Binary alloy on the hcp lattice, with V₁, V₁′, V₄, W₁ and W₂

The infinite hcp lattice consists of the integer points (x, y, z) with x − y ≡ 0 mod 3 for even z and x − y ≡ 1 mod 3 for odd z, with metric R² = x² + xy + y² + 2z². Each site has an occupation n = 0 or 1, and H = Σ V nᵢnⱼ + Σ W nᵢnⱼnₖ, counting each pair once, with couplings labelled by symmetry class. A solute atom has n = 1, and a host atom n = 0. W₁ acts on every image of the equilateral triangle (0,0,0), (1,1,0), (−1,2,0) (1 per site). W₂ acts on every image of the equilateral triangle (0,0,0), (1,1,0), (1,0,1) (6 per site).

class | R² | example | pairs per site
1 | 3 | (0,0,0) to (1,1,0), Δz = 0 | 3
1′ | 3 | (0,0,0) to (1,0,1), Δz = ±1 | 3
4 | 9 | (0,0,0) to (2,1,1), Δz = ±1 | 6

Bound the least energy per site E₀ at each concentration θ from 0 to 1, for (V₁, V₁′, V₄, W₁, W₂) = (6, 2, 2, 3, 2), (10, −4, 3, −4, −4), (12, −5, 4, −4, −3) and (8, 6, 1, −4, 1).

With spatial averages θ = ⟨n⟩, P = ⟨nᵢnⱼ⟩ and T = ⟨nᵢnⱼnₖ⟩, the energy per site is E = 3V₁P₁ + 3V₁′P₁′ + 6V₄P₄ + W₁T₁ + 6W₂T₂. An inequality that holds in every state of a small cluster can be averaged over all the cluster's symmetry images. That makes it a linear constraint on these moments in any configuration, periodic or not. Below, a, b, c, … are the values on a cluster's sites, in order, and brackets give the classes of their pairs. Coexisting domains of two structures attain the chord between their points (θ, E). Kanamori's method proves a chord to be E₀ by writing E minus the chord as a sum of nonnegative terms.

For (6, 2, 2, 3, 2), E = 18P₁ + 6P₁′ + 12P₄ + 3T₁ + 12T₂. A search of periodic cells suggests these structures, with moments (θ, P₁, P₁′, P₄, T₁, T₂):
I: the pure host; (0, 0, 0, 0, 0, 0); E = 0
II: solute atoms only at (0,0,0), (0,2,1), with periods (0,0,2), (2,2,0), (−2,4,0) (8-site cell, D0₁₉ order); (1/4, 0, 0, 0, 0, 0); E = 0
III: solute atoms only where x + y ≡ 0 mod 2 (4-site cell, B19 order); (1/2, 1/6, 1/6, 1/6, 0, 0); E = 6
IV: host atoms only at (0,0,0), (0,2,1), with periods (0,0,2), (2,2,0), (−2,4,0) (8-site cell, D0₁₉ order); (3/4, 1/2, 1/2, 1/2, 1/4, 1/4); E = 87/4
V: the pure solute; (1, 1, 1, 1, 1, 1); E = 51

Chord I–II is exact, as E = 18P₁ + 6P₁′ + 12P₄ + 3T₁ + 12T₂ ≥ 0.
On the tetrahedron a (0,0,0), b (1,1,0), c (−1,2,0), d (0,−1,1) [ab, ac, bc in class 1; ad in 1′; bd, cd in 4], the integer N = a+b+c+d has ⟨N⟩ = 4θ and ⟨N²⟩ = 4θ + 6P₁ + 2P₁′ + 4P₄, so (N−1)(N−2) ≥ 0 gives L₁ = 1 − 4θ + 3P₁ + P₁′ + 2P₄ ≥ 0.
Chord II–III is exact, as E − (24θ − 6) = 6L₁ + 3T₁ + 12T₂ ≥ 0.
On the equilateral triangle a (0,0,0), b (1,1,0), c (1,0,1) [ab in 1; ac, bc in 1′; abc in T₂], L₂ = ⟨(1−a)(1−b)(1−c)⟩ = 1 − 3θ + P₁ + 2P₁′ − T₂ ≥ 0.
On (0,0,0), (1,1,0), (−1,2,0) [all pairs in class 1; abc in T₁], L₃ = ⟨(1−a)(1−b)(1−c)⟩ = 1 − 3θ + 3P₁ − T₁ ≥ 0.
On the rhombus a (0,0,0), b (1,1,0), c (0,−1,1), d (1,0,1) [ab, cd in 1; ac, ad, bd in 1′; bc in 4], N = a+b+c+d has ⟨N⟩ = 4θ and ⟨N²⟩ = 4θ + 4P₁ + 6P₁′ + 2P₄, so (N−2)(N−3) ≥ 0 gives L₄ = 3 − 8θ + 2P₁ + 3P₁′ + P₄ ≥ 0.
On the regular tetrahedron a (2,−1,0), b (0,0,0), c (1,1,0), d (1,0,1) [ad, bd, cd in class 1′; abd, acd, bcd in T₂], L₅ = ⟨abcd + d(1−a)(1−b)(1−c)⟩ = θ − 3P₁′ + 3T₂ ≥ 0.
On the tetrahedron a (0,0,0), b (1,1,0), c (−1,2,0), d (0,−1,1) [ad in 1′; bd, cd in 4; abc in T₁], L₆ = ⟨abcd + a(1−b)(1−c)(1−d) + (1−a)(1−c)(1−d) + (1−a)(1−b)(1−d)⟩ = 2 − 5θ + P₁′ + 2P₄ + T₁ ≥ 0.
Chord III–IV is exact, as E − (63θ − 51/2) = (33/4)L₂ + (9/4)L₃ + (3/2)L₄ + (27/4)L₅ + (21/4)L₆ ≥ 0.
On (0,0,0), (2,1,1) [in class 4], L₇ = ⟨(1−a)(1−b)⟩ = 1 − 2θ + P₄ ≥ 0.
On the sites of L₃, ⟨a(1−b)(1−c) + b(1−a)(1−c) + c(1−a)(1−b)⟩ = 3θ − 6P₁ + 3T₁, so L₈ = θ − 2P₁ + T₁ ≥ 0.
On the sites of L₂, ⟨a(1−b)(1−c) + b(1−a)(1−c)⟩ = 2θ − 2P₁ − 2P₁′ + 2T₂, so L₉ = θ − P₁ − P₁′ + T₂ ≥ 0.
Chord IV–V is exact, as E − (117θ − 66) = 18L₂ + 36L₃ + 12L₇ + 39L₈ + 30L₉ ≥ 0.

The formation energies E − 51θ are −51/4 (II), −39/2 (III) and −33/2 (IV). A linear program at fixed θ also bounds E₀, starting from the range that the one-site moment leaves each term alone (Fréchet's inequalities). The table gives its bound at the θ of II, III and IV as larger clusters are admitted, and the worst gap there, relative to the 39/8 by which III beats a random arrangement with the same θ, which has E = 87/8.

θ | 1/4 | 1/2 | 3/4 | gap
each term alone (Fréchet) | 0 | 0 | 87/4 | 123%
plus L on ≤ 3 sites | 0 | 4 | 87/4 | 41%
plus L on ≤ 4 sites | 0 | 6 | 87/4 | 0

For (10, −4, 3, −4, −4), E = 30P₁ − 12P₁′ + 18P₄ − 4T₁ − 24T₂. The candidates are:
I: θ = 0, E = 0
VI: solute atoms only at (2,−1,0), (0,0,0), (4,1,0), (0,−1,1), (1,0,1), (5,1,1), with periods (0,0,2), (3,3,0), (−3,6,0) (18-site cell, space group P6₃/mmc); (1/3, 1/9, 2/9, 0, 1/9, 1/9); E = −22/9
VII: solute atoms only where 2x − 4y + 7z ≡ 0, 1, 2, 3, 6, 11 mod 14 (14-site cell, space group P6₃/m); (3/7, 1/7, 2/7, 1/14, 1/7, 1/7); E = −13/7
VIII: host atoms only at (2,−1,0), (0,0,0), (4,1,0), (0,−1,1), (1,0,1), (5,1,1), with periods (0,0,2), (3,3,0), (−3,6,0) (18-site cell, space group P6₃/mmc); (2/3, 4/9, 5/9, 1/3, 2/9, 4/9); E = 10/9
V: θ = 1, E = 8

On (0,0,0), (1,1,0), (0,−1,1) [ab in 1; ac in 1′; bc in 4], (b+c−a)(b+c−a−1) ≥ 0 gives L₁₀ = θ − P₁ − P₁′ + P₄ ≥ 0.
On the sites of L₃, ⟨ab(1−c) + ac(1−b) + bc(1−a)⟩ = 3P₁ − 3T₁, so L₁₁ = P₁ − T₁ ≥ 0.
On (0,0,0), (1,1,0), (1,0,1) [ab in class 1; abc in T₂], L₁₂ = ⟨ab(1−c)⟩ = P₁ − T₂ ≥ 0.
Chord I–VI is exact, as E + (22/3)θ = (7/3)L₅ + 5L₁₀ + 4L₁₁ + 31L₁₂ + 13P₄ ≥ 0.
On (0,0,0), (1,1,0), (1,0,1) [ab in 1; ac, bc in 1′], (a+b−c)(a+b−c−1) ≥ 0 gives L₁₃ = θ + P₁ − 2P₁′ ≥ 0.
On a (0,0,0), b (1,1,0), c (−1,2,0), d (0,3,0), e (1,0,1), f (−1,1,1), g (2,1,1), k (0,2,1), add these lines, whose means follow the arrows:
  b + k − (c + e) − 2(d + g) → −4θ
  2(ac + ef) + ab + cd + eg + fk − (bd + gk) → 6P₁
  2bk − (ae + cf) − 2af → −2P₁′
  2(ag + cg + de + df) → 8P₄
  2dg − (ak + bf) → 0, in a further class 2, with R² = 6
  −(abe + bck + bdk + beg + bek + bgk + cdk + cfk) → −8T₂
Over 2⁸ states the least sum is −2, so L₁₄ = 1 − 2θ + 3P₁ − P₁′ + 4P₄ − 4T₂ ≥ 0.
Chord VI–VII is exact, as E − ((37/6)θ − 9/2) = (11/6)L₅ + 4L₁₁ + (23/2)L₁₂ + L₁₃ + (9/2)L₁₄ ≥ 0.
On the tetrahedron a (0,0,0), b (1,1,0), c (−1,2,0), d (0,−1,1) [bc in 1; ad in 1′; bd, cd in 4; abc in T₁], L₁₅ = ⟨a(1−c)(1−d) + a(1−b)(1−d) + bcd(1−a) + (1−a)(1−b)(1−c)(1−d)⟩ = 1 − 2θ + P₁ − P₁′ + 2P₄ − T₁ ≥ 0.
On a (1,−2,0), b (2,−1,0), c (0,0,0), d (3,0,0), e (1,1,0), f (−1,2,0), g (1,0,1), k (−1,1,1), l (0,2,1), add:
  6g + 2f − (k + l) − 2(a + c + d + e) − 4b → −6θ
  2(ab + bc + bd + be + ce + kl) + ac + de − 2(gk + gl) → 10P₁
  −(cg + eg) − 2(fk + fl) − 4bg → −10P₁′
  3(bk + bl) + ak + dl → 8P₄
  2fg − (ag + dg) → 0, in class 2
  ae + cd − 2bf → 0, in a further class 4′, with R² = 9
  gkl − (abc + bde) → −T₁
  −(ceg + cgk + egl) → −3T₂
Over 2⁹ states the least sum is −4, so L₁₆ = 4 − 6θ + 10P₁ − 10P₁′ + 8P₄ − T₁ − 3T₂ ≥ 0.
Chord VII–VIII is exact, as E − ((187/15)θ − 36/5) = (77/5)L₁₂ + L₁₃ + (9/5)L₁₄ + (53/15)L₁₅ + (7/15)L₁₆ ≥ 0.
Chord VIII–V is exact, as E − ((62/3)θ − 38/3) = (26/3)L₇ + (4/3)L₁₀ + 24L₁₂ + (10/3)L₁₃ + 4L₁₅ ≥ 0.
The formation energies E − 8θ are −46/9 (VI), −37/7 (VII) and −38/9 (VIII). At θ = 2/3 the linear program's bound, with Fréchet's inequalities always kept, drops from 10/9 to −5/8 without L₁₂ and 5/7 without L₁₅. No other single L matters there.

For (12, −5, 4, −4, −3), E = 36P₁ − 15P₁′ + 24P₄ − 4T₁ − 18T₂. The candidates are:
I: θ = 0, E = 0
VI: θ = 1/3, E = −16/9
VII: θ = 3/7, E = −4/7
IX: host atoms only where x + y ≡ 0, 1 mod 5 (10-site cell, space group Cmcm); (3/5, 1/3, 7/15, 4/15, 1/5, 1/3); E = 23/5
VIII: θ = 2/3, E = 61/9
V: θ = 1, E = 23

Chord I–VI is exact, as E + (16/3)θ = (13/3)L₅ + 4L₁₁ + 31L₁₂ + L₁₃ + 24P₄ ≥ 0.
On the sites of L₁₄, add:
  −(c + e) − 4(d + g) → −10θ
  3(ac + ef) + ab + bc + cd + eg + ek + fk → 12P₁
  2bk + bg + dk − 3(ae + cf) − 4af → −6P₁′
  4(ag + cg + de + df) → 16P₄
  4dg − (ak + bf) − 2ce → 0, in class 2
  2(acf + aef) − (abe + bck + beg + bek + cdk + cfk) − 2(bdk + bgk) → −6T₂
Over 2⁸ states the least sum is −4, so L₁₇ = 2 − 5θ + 6P₁ − 3P₁′ + 8P₄ − 3T₂ ≥ 0.
Chord VI–VII is exact, as E − ((38/3)θ − 6) = (4/3)L₅ + 4L₁₁ + 13L₁₂ + L₁₃ + 3L₁₇ ≥ 0.
On (0,0,0), (−1,2,0), (2,1,1) [ab in 1; ac, bc in 4], (a+b+c−1)(a+b+c−2) ≥ 0 gives L₁₈ = 1 − 3θ + P₁ + 2P₄ ≥ 0.
On the regular tetrahedron a (2,−1,0), b (0,0,0), c (1,1,0), d (1,0,1) [ab, ac, bc in 1; ad, bd, cd in 1′; abd, acd, bcd in T₂], L₁₉ = ⟨abc(1−d) + (1−a)(1−b)(1−c)(1−d)⟩ = 1 − 4θ + 3P₁ + 3P₁′ − 3T₂ ≥ 0.
On a cluster of 12 sites, optimized weights (not listed), checked on all 2¹² states, give L₂₀ = 4 − 12θ + 11P₁ + 2P₁′ + 8P₄ − T₁ − 10T₂ ≥ 0.
Chord VII–IX is not proved: E − ((181/6)θ − 1057/78) = (31/26)L₃ + (3/2)L₁₂ + (47/26)L₁₆ + (10/13)L₁₈ + (14/39)L₁₉ + L₂₀ ≥ 0 falls 2/39 short, at moments (7/13, 3/13, 5/13, 5/26, 1/13, 3/13) for which no structure was found.
On a (2,−1,0), b (0,0,0), c (1,1,0), d (−1,2,0), e (0,3,0), f (1,0,1), g (−1,1,1), k (2,1,1), l (0,2,1), add:
  2c − (b + d) − 4(a + e) − 6(g + k) → −20θ
  4bd + 3(fg + gl) + 2(bc + cd) + ab + de − (ac + ce) → 14P₁
  −(af + bg + dg + el) − 2(cf + cl) − 3(bf + dl) → −14P₁′
  3(ag + al + ef + eg) + 2(bk + dk) → 16P₄
  2(ak + ek) − (bl + df) − 2cg → 0, in class 2
  2gk − (ad + be) → 0, in class 4′
  −(bcd + fgl) → −2T₁
  cfl − bdg → 0
Over 2⁹ states the least sum is −10, so L₂₁ = 5 − 10θ + 7P₁ − 7P₁′ + 8P₄ − T₁ ≥ 0.
Chord IX–VIII is exact, as E − ((98/3)θ − 15) = (38/3)L₁₂ + (4/3)L₁₅ + (2/3)L₁₉ + (1/3)L₂₀ + (7/3)L₂₁ ≥ 0.
Chord VIII–V is exact, as E − ((146/3)θ − 77/3) = 16L₇ + L₁₂ + 14L₁₃ + 4L₁₅ + (17/3)L₁₉ ≥ 0.
The formation energies E − 23θ are −85/9 (VI), −73/7 (VII), −46/5 (IX) and −77/9 (VIII).

For (8, 6, 1, −4, 1), E = 24P₁ + 18P₁′ + 6P₄ − 4T₁ + 6T₂. The candidates are:
I: θ = 0, E = 0
II: θ = 1/4, E = 0
III: θ = 1/2, E = 8
X: host atoms only where 2x + 2y + 5z ≡ 0, 1, 5, 9 mod 10 (10-site cell, space group Amm2); (3/5, 1/3, 4/15, 1/3, 1/5, 1/15); E = 72/5
IV: θ = 3/4, E = 49/2
V: θ = 1, E = 50

Chord I–II is exact, as E = 4L₁₁ + 20P₁ + 18P₁′ + 6P₄ + 6T₂ ≥ 0.
On a (0,0,0), b (1,1,0), c (−1,2,0), d (0,3,0), e (1,0,1), f (−1,1,1), g (0,2,1), add:
  −(b + c + e + f) − 2(d + g) → −8θ
  bc + bd + cd + ef + eg + fg → 6P₁
  2dg + bg + cg → 4P₁′
  de + df → 2P₄
  −(abc + efg) → −2T₁
  abe + acf − (bdg + cdg) → 0
Over 2⁷ states the least sum is −2, so L₂₂ = 1 − 4θ + 3P₁ + 2P₁′ + P₄ − T₁ ≥ 0.
Chord II–III is exact, as E − (32θ − 8) = L₁ + 3L₁₉ + 4L₂₂ + 15T₂ ≥ 0.
On the regular octahedron a (0,0,0), b (1,1,0), c (−1,2,0), d (1,0,1), e (−1,1,1), f (0,2,1), add:
  −(a + b + c + d + e + f) → −6θ
  ab + ac + bc + de + df + ef → 6P₁
  −2(abc + def) → −4T₁
  abd + ace + ade + bcf + bdf + cef → 6T₂
Over 2⁶ states the least sum is −2, so L₂₃ = 1 − 3θ + 3P₁ − 2T₁ + 3T₂ ≥ 0.
Chord III–X is exact, as E − (64θ − 24) = 3L₂ + 2L₃ + 6L₄ + 2L₅ + L₂₃ ≥ 0.
On a cluster of 13 sites, optimized weights (not listed), checked on all 2¹³ states, give L₂₄ = 6 − 13θ + 8P₁ − 7P₁′ + 3P₄ − 4T₁ + 12T₂ ≥ 0.
On a (1,0,−1), b (−1,1,−1), c (2,1,−1), d (0,2,−1), e (1,3,−1), f (2,−1,0), g (0,0,0), k (3,0,0), l (1,1,0), m (−1,2,0), o (2,2,0), p (0,3,0), r (1,0,1), s (−1,1,1), t (2,1,1), u (0,2,1), v (1,3,1), add:
  10l − (d + u) − 2(a + c + g + m + o + p + r + t) − 4(f + k) → −16θ
  ab + bd + ce + de + rs + su + tv + uv → 8P₁
  −(af + ag + ck + co + dm + dp + fr + gr + kt + mu + ot + pu) − 7(al + cl + dl + lr + lt + lu) → −54P₁′
  ao + ap + cg + cm + df + dk + fu + gt + ku + mt + or + pr → 12P₄
  ak + cf + ft + kr − (bl + el + ls + lv) → 0, in class 2
  −2(abd + cde + glm + lop + rsu + tuv) → −12T₁
  5(acl + adl + cdl + lrt + lru + ltu) + 2(afl + agl + ckl + clo + dlm + dlp + flr + glr + klt + lmu + lot + lpu) + afg + bgm + cko + dmp + eop + fgr + gms + kot + mpu + opv → 64T₂
Over 2¹⁷ states the least sum is −16, so L₂₅ = 8 − 8θ + 4P₁ − 27P₁′ + 6P₄ − 6T₁ + 32T₂ ≥ 0.
Chord X–IV is not proved: E − ((202/3)θ − 2530/97) = (1100/97)L₂ + (80/97)L₃ + (306/97)L₄ + (338/291)L₅ + (32/97)L₂₄ + (30/97)L₂₅ ≥ 0 falls 8/97 short, at moments (63/97, 39/97, 32/97, 39/97, 25/97, 11/97) for which no structure was found.
Chord IV–V is exact, as E − (102θ − 52) = 24L₂ + 22L₃ + 6L₇ + 18L₈ + 30L₉ ≥ 0.
The formation energies E − 50θ are −25/2 (II), −17 (III), −78/5 (X) and −13 (IV).

The searches whose results were kept took 6 s.